NH₃⁹⁺ as a square: a lower bound from the local energy of a combination of Slater functions

An electron moves around these fixed nuclei, with positions (x, y, z) in bohr:
  1: charge 7 at (0.001, 0.001, 0)
  2: charge 1 at (−0.199, 0.001, 0)
  3: charge 1 at (−0.199, −0.199, 0)
  4: charge 1 at (0.001, −0.199, 0)
E is the ground-state energy. In atomic units, without the constant repulsion between the nuclei, H = −∇²/2 + V, where V is the sum over the nuclei of −(charge)/(distance from the nucleus). Write Δ for ∇².
A variational calculation with many Gaussians gives E ≈ −36.984 (computed). The task is to prove a lower bound without a basis set.

Terms that are alike share a coefficient, and are written as sums:
  Σ is over all the nuclei
  Σ_A is over nucleus 1
  Σ_B is over nuclei 2 and 4
  Σ_K is over the pairs (1, 2) and (1, 4), 0.20 apart
  Σ_L is over the pairs (2, 3) and (4, 3), 0.20 apart
  Σ_M is over the pair (1, 3), 0.28 apart
  Σ_N is over the pair (2, 4), 0.28 apart
  Σ_T is over the triples (1, 2, 3) and (1, 4, 3)
  Σ_U is over the triple (1, 2, 4)
Inside a sum, a, b and d are the electron's distances from the first, second and third nucleus. So |∇a| = 1 and Δa = 2/a, and c = ∇a·∇b is the cosine of the angle between the directions to the two nuclei. Also r² = x² + y² + z².

For a positive function P, which may have cusps but no kink across a surface, the local energy of φ = P is
  W = Hφ/φ = V − ΔP/(2P).
For any state ψ, integration by parts gives ⟨ψ|H − W|ψ⟩ = ∫|∇ψ − ψ∇φ/φ|²/2 ≥ 0, so E ≥ inf W (Barta's inequality). If P is a linear combination of fixed functions, W ≥ a given bound is one linear constraint on the coefficients for each point, so the best bound comes from linear programs, and needs no integrals. Only a few constraints are active. Adding a multiple of f to P changes W at the rate ((V − W)f − Δf/2)/P. The sum of these rates, weighted by the active constraints' Lagrange multipliers, is the rate at which the best bound starts to change, so it gives the coefficient's sign. The exception is an f that outgrows P far away, as a negative coefficient would then make P negative. Limits are for ε → 0⁺. Where W diverges, the constraint is that its leading coefficient is not negative, and the rates are those of that coefficient. The rates use the printed coefficients. Multipliers and optimized values are only computed. The multipliers add up to 1, apart from those where W diverges, and negligible ones are left out. “Proved” means that P > 0 and W ≥ the bound were verified for all configurations by interval arithmetic on boxes, with 1/r as a coordinate far away, and with each pole bounded through its coefficient. Proved bounds are rounded down, and the gaps and their percentages come from the bounds and E as printed.

Far away, W tends to −k²/2 if P falls off as exp(−kr), so the bound can only approach E if k ≤ √(−2E) ≈ 8.60. Start with equal orbitals on all the nuclei, P = Σ(exp(−8.2a)). At a nucleus, W has a pole with coefficient 8.2/P minus the charge. For one nucleus of each kind:
  nucleus 1: P ≈ 1.486, coefficient −1.482
  nucleus 2: P ≈ 1.486, coefficient 4.518
  nucleus 3: P ≈ 1.486, coefficient 4.518
A negative pole leaves W unbounded below, so this gives no bound.

Each new term comes from a scan of simple ones, with exponents and constants sized from the variational calculation. Every candidate in turn is added, with all the coefficients roughly optimized, and is set aside if that fails or makes them very large. One of the rest is picked by how close its bound comes to the computed E, with a penalty for a long formula. The other candidates shown are sampled afterwards, favouring those that gain, but leaving out any that beat it or nearly tie. Pairs of the candidates shown are tried too, though some may be skipped. A pair is kept only if it looks clearly better than those tried that include the term picked and have no tiny coefficient. The search also tries dropping a term that it added earlier. These tries are reported only when they are adopted.

Round 1. About 130 candidates are tried for a term βf, including these:
  f = Σ_K(b² exp(−8.2a)), Δf = Σ_K((6 − 16.4b²/a + 67.24b² − 32.8bc) exp(−8.2a)). It outgrows P far away, so β ≥ 0.
  f = Σ_K(exp(−8.2b)/(0.5 + a)), Δf = Σ_K((−16.4/(b(0.5 + a)) + 67.24/(0.5 + a) − 2/(a(0.5 + a)²) + 16.4c/(0.5 + a)² + 2/(0.5 + a)³) exp(−8.2b)).
  f = Σ_A(exp(−8.2a)/(0.5 + a)), Δf = Σ_A((−16.4/(a(0.5 + a)) + 67.24/(0.5 + a) − 2/(a(0.5 + a)²) + 16.4/(0.5 + a)² + 2/(0.5 + a)³) exp(−8.2a)).
  f = Σ_K((a − b)² exp(−4.1a − 4.1b)), Δf = Σ_K((4(a − b)/a − 8.2(a − b)²/a − 4(a − b)/b − 8.2(a − b)²/b + 4(1 − c) + 33.62(1 + c)(a − b)²) exp(−4.1a − 4.1b)).
  f = Σ_M(exp(−8.2a)/(0.5 + b)), Δf = Σ_M((−16.4/(a(0.5 + b)) + 67.24/(0.5 + b) − 2/(b(0.5 + b)²) + 16.4c/(0.5 + b)² + 2/(0.5 + b)³) exp(−8.2a)).
With all the coefficients optimized again:
  f | best β | bound
  Σ_K(b² exp(−8.2a)) | 25 | −132
  Σ_K(exp(−8.2b)/(0.5 + a)) | −0.58 | −74
  Σ_A(exp(−8.2a)/(0.5 + a)) | 3.6 | −49
  Σ_K((a − b)² exp(−4.1a − 4.1b)) | 10 | −81
  Σ_M(exp(−8.2a)/(0.5 + b)) | 8.0 | −43
Keep Σ_M(exp(−8.2a)/(0.5 + b)), so that P = Σ(exp(−8.2a)) + β Σ_M(exp(−8.2a)/(0.5 + b)).
With β = 8, E ≥ −42.6 is proved, which leaves a gap of 5.6 to the computed E.
At the optimum, the active constraint is:
  (1) (−0.04, 0.2, 0), 0.20 from nucleus 1: multiplier 1

Round 2. About 130 candidates are tried for a term γf, including these:
  f = z² exp(−8.2√(0.03 + r²))/(0.03 + r²), Δf = (2/(0.03 + r²) − 57.4z²/((0.03 + r²)√(0.03 + r²)) − 14z²/(0.03 + r²)² + 67.24r²z²/(0.03 + r²)² + 41r²z²/((0.03 + r²)²√(0.03 + r²)) + 8r²z²/(0.03 + r²)³) exp(−8.2√(0.03 + r²)).
  f = Σ_M(exp(−8.2b)/(0.2 + a)), Δf = Σ_M((−16.4/(b(0.2 + a)) + 67.24/(0.2 + a) − 2/(a(0.2 + a)²) + 16.4c/(0.2 + a)² + 2/(0.2 + a)³) exp(−8.2b)).
  f = Σ_A(a exp(−30a)), Δf = Σ_A((2/a − 120 + 900a) exp(−30a)).
  f = Σ_L(exp(−4.1a − 4.1b)/(a + b)), Δf = Σ_L((−8.2/(a(a + b)) − 8.2/(b(a + b)) + 33.62(1 + c)/(a + b) − 2/(a(a + b)²) − 2/(b(a + b)²) + 16.4(1 + c)/(a + b)² + 4(1 + c)/(a + b)³) exp(−4.1a − 4.1b)).
  f = Σ_A(a exp(−8.2a)), Δf = Σ_A((2/a − 32.8 + 67.24a) exp(−8.2a)). It outgrows P far away, so γ ≥ 0.
  f = exp(−8.2√(0.03 + r²)), Δf = (67.24r²/(0.03 + r²) + 8.2r²/((0.03 + r²)√(0.03 + r²)) − 24.6/√(0.03 + r²)) exp(−8.2√(0.03 + r²)).
With all the coefficients optimized again:
  f | rate at (1) | best γ | bound
  z² exp(−8.2√(0.03 + r²))/(0.03 + r²) | −0.78 | no gain (meaning under about 1% of what is left to gain)
  Σ_M(exp(−8.2b)/(0.2 + a)) | −0.95 | −0.48 | −41.8
  Σ_A(a exp(−30a)) | −0.041 | −13 | −42.0
  Σ_L(exp(−4.1a − 4.1b)/(a + b)) | −2.0 | −0.10 | −42.3
  Σ_A(a exp(−8.2a)) | 0.42 | 13 | −40.6
  exp(−8.2√(0.03 + r²)) | 0.94 | 5.3 | −40.2
Keep exp(−8.2√(0.03 + r²)), so that P = Σ(exp(−8.2a)) + β Σ_M(exp(−8.2a)/(0.5 + b)) + γ exp(−8.2√(0.03 + r²)).
With γ = 5 and β = 9, E ≥ −40.3 is proved, which leaves a gap of 3.3.
At the optimum, the active constraints are:
  (1) (−0.14, −0.14, 0.3), 0.31 from nucleus 3: multiplier 0.82
  (2) (0.04, 0.04, 0), 0.055 from nucleus 1: multiplier 0.18

Round 3. About 130 candidates are tried for a term δf, including these:
  f = Σ_L((b² − a²) exp(−15b)), Δf = Σ_L((30a²/b − 90b − 225a² + 60ac + 225b²) exp(−15b)).
  f = Σ_U(abd exp(−2.8a − 2.8b − 2.8d)).
  f = Σ_T(abd exp(−2.8a − 2.8b − 2.8d)).
  f = Σ_L(exp(−1.64a − 6.56b)), Δf = Σ_L((−3.28/a − 13.12/b + 2.6896(17 + 8c)) exp(−1.64a − 6.56b)).
  f = Σ_M(exp(−8.2a)/(0.2 + b)), Δf = Σ_M((−16.4/(a(0.2 + b)) + 67.24/(0.2 + b) − 2/(b(0.2 + b)²) + 16.4c/(0.2 + b)² + 2/(0.2 + b)³) exp(−8.2a)).
  f = Σ_A(exp(−8.2a)), Δf = Σ_A((67.24 − 16.4/a) exp(−8.2a)).
One more from the sample is left out, because its weighted sum of rates is unreliable.
With all the coefficients optimized again:
  f | rates at (1), (2) | weighted sum | best δ | bound
  Σ_L((b² − a²) exp(−15b)) | 0.037, −0.0070 | 0.029 | 5.4 | −40.1
  Σ_U(abd exp(−2.8a − 2.8b − 2.8d)) | 0.051, −0.029 | 0.037 | 16 | −39.8
  Σ_T(abd exp(−2.8a − 2.8b − 2.8d)) | 0.10, −0.058 | 0.072 | 9.1 | −39.8
  Σ_L(exp(−1.64a − 6.56b)) | 0.87, −1.7 | 0.41 | 0.54 | −40.1
  Σ_M(exp(−8.2a)/(0.2 + b)) | −0.72, 0.50 | −0.50 | −3.2 | −38.8
  Σ_A(exp(−8.2a)) | 0.039, 1.2 | 0.25 | 3.6 | −39.3
Keep Σ_M(exp(−8.2a)/(0.2 + b)), so that P = Σ(exp(−8.2a)) + β Σ_M(exp(−8.2a)/(0.5 + b)) + γ exp(−8.2√(0.03 + r²)) + δ Σ_M(exp(−8.2a)/(0.2 + b)).
With δ = −3, γ = 5.3 and β = 13.1, E ≥ −38.87 is proved, which leaves a gap of 1.9.
At the optimum, the active constraints are:
  (1) (−0.13, −0.13, 0.34), 0.35 from nucleus 3: multiplier 0.83
  (2) (−0.13, −0.13, 0), 0.098 from nucleus 3: multiplier 0.09
  (3) (0.03, 0.03, 0), 0.041 from nucleus 1: multiplier 0.08

Round 4. So far k = 8.2. Try other values in P = Σ(exp(−ka)) + β Σ_M(exp(−ka)/(0.5 + b)) + γ exp(−k√(0.03 + r²)) + δ Σ_M(exp(−ka)/(0.2 + b)), optimizing the coefficients for each:
  k = 6.1: no bound
  k = 6.8: no bound
  k = 7.4: −39.83
  k = 8: −39.01
  k = 8.2: −38.84
  k = 8.6: −40.40
So k stays at 8.2.

Round 5. About 130 candidates are tried for a term ηf, including these:
  f = Σ_K((b − a) exp(−8.2b)), Δf = Σ_K((−2/a + 2/b − 16.4(b − a)/b + 16.4(c − 1) + 67.24(b − a)) exp(−8.2b)).
  f = Σ_B(exp(−8.2a)), Δf = Σ_B((67.24 − 16.4/a) exp(−8.2a)).
  f = Σ_N(exp(−4.1a − 4.1b)), Δf = Σ_N((−8.2/a − 8.2/b + 33.62(1 + c)) exp(−4.1a − 4.1b)).
  f = Σ_M((b − a) exp(−8.2b)), Δf = Σ_M((−2/a + 2/b − 16.4(b − a)/b + 16.4(c − 1) + 67.24(b − a)) exp(−8.2b)).
  f = Σ_K(exp(−4.1a − 4.1b)), Δf = Σ_K((−8.2/a − 8.2/b + 33.62(1 + c)) exp(−4.1a − 4.1b)).
  f = Σ_B(a² exp(−15a)), Δf = Σ_B((6 − 90a + 225a²) exp(−15a)).
  f = Σ_L(ab exp(−15a − 15b)), Δf = Σ_L((2a/b + 2b/a − 30a(2 + c) − 30b(2 + c) + 2c + 450ab(1 + c)) exp(−15a − 15b)).
With all the coefficients optimized again:
  f | rates at (1), (2), (3) | weighted sum | best η | bound
  Σ_K((b − a) exp(−8.2b)) | 0.12, 0.59, −0.16 | 0.14 | 1.9 | −38.56
  Σ_B(exp(−8.2a)) | 0.13, −0.14, −4.5 | −0.26 | no gain
  Σ_N(exp(−4.1a − 4.1b)) | 0.37, 1.9, −2.0 | 0.32 | 1.5 | −38.65
  Σ_M((b − a) exp(−8.2b)) | 0.15, 0.91, −0.16 | 0.19 | 1.0 | −38.66
  Σ_K(exp(−4.1a − 4.1b)) | 0.336, 0.588, −3.83 | 0.025 | no gain
  Σ_B(a² exp(−15a)) | −0.00058, 0.033, −0.041 | −0.00079 | no gain
  Σ_L(ab exp(−15a − 15b)) | −0.0012, 0.020, −0.0010 | 0.00072 | 51 | −38.82
Keep Σ_K((b − a) exp(−8.2b)), so that P = Σ(exp(−8.2a)) + β Σ_M(exp(−8.2a)/(0.5 + b)) + γ exp(−8.2√(0.03 + r²)) + δ Σ_M(exp(−8.2a)/(0.2 + b)) + η Σ_K((b − a) exp(−8.2b)).
With η = 2, δ = −2.4, γ = 2.8 and β = 9.5, E ≥ −38.59 is proved, which leaves a gap of 1.6.

In all, P = Σ(exp(−8.2a)) + 9.5 Σ_M(exp(−8.2a)/(0.5 + b)) + 2.8 exp(−8.2√(0.03 + r²)) − 2.4 Σ_M(exp(−8.2a)/(0.2 + b)) + 2 Σ_K((b − a) exp(−8.2b))
gives E ≥ −38.59. The gap is 4.3% of the binding energy, −E.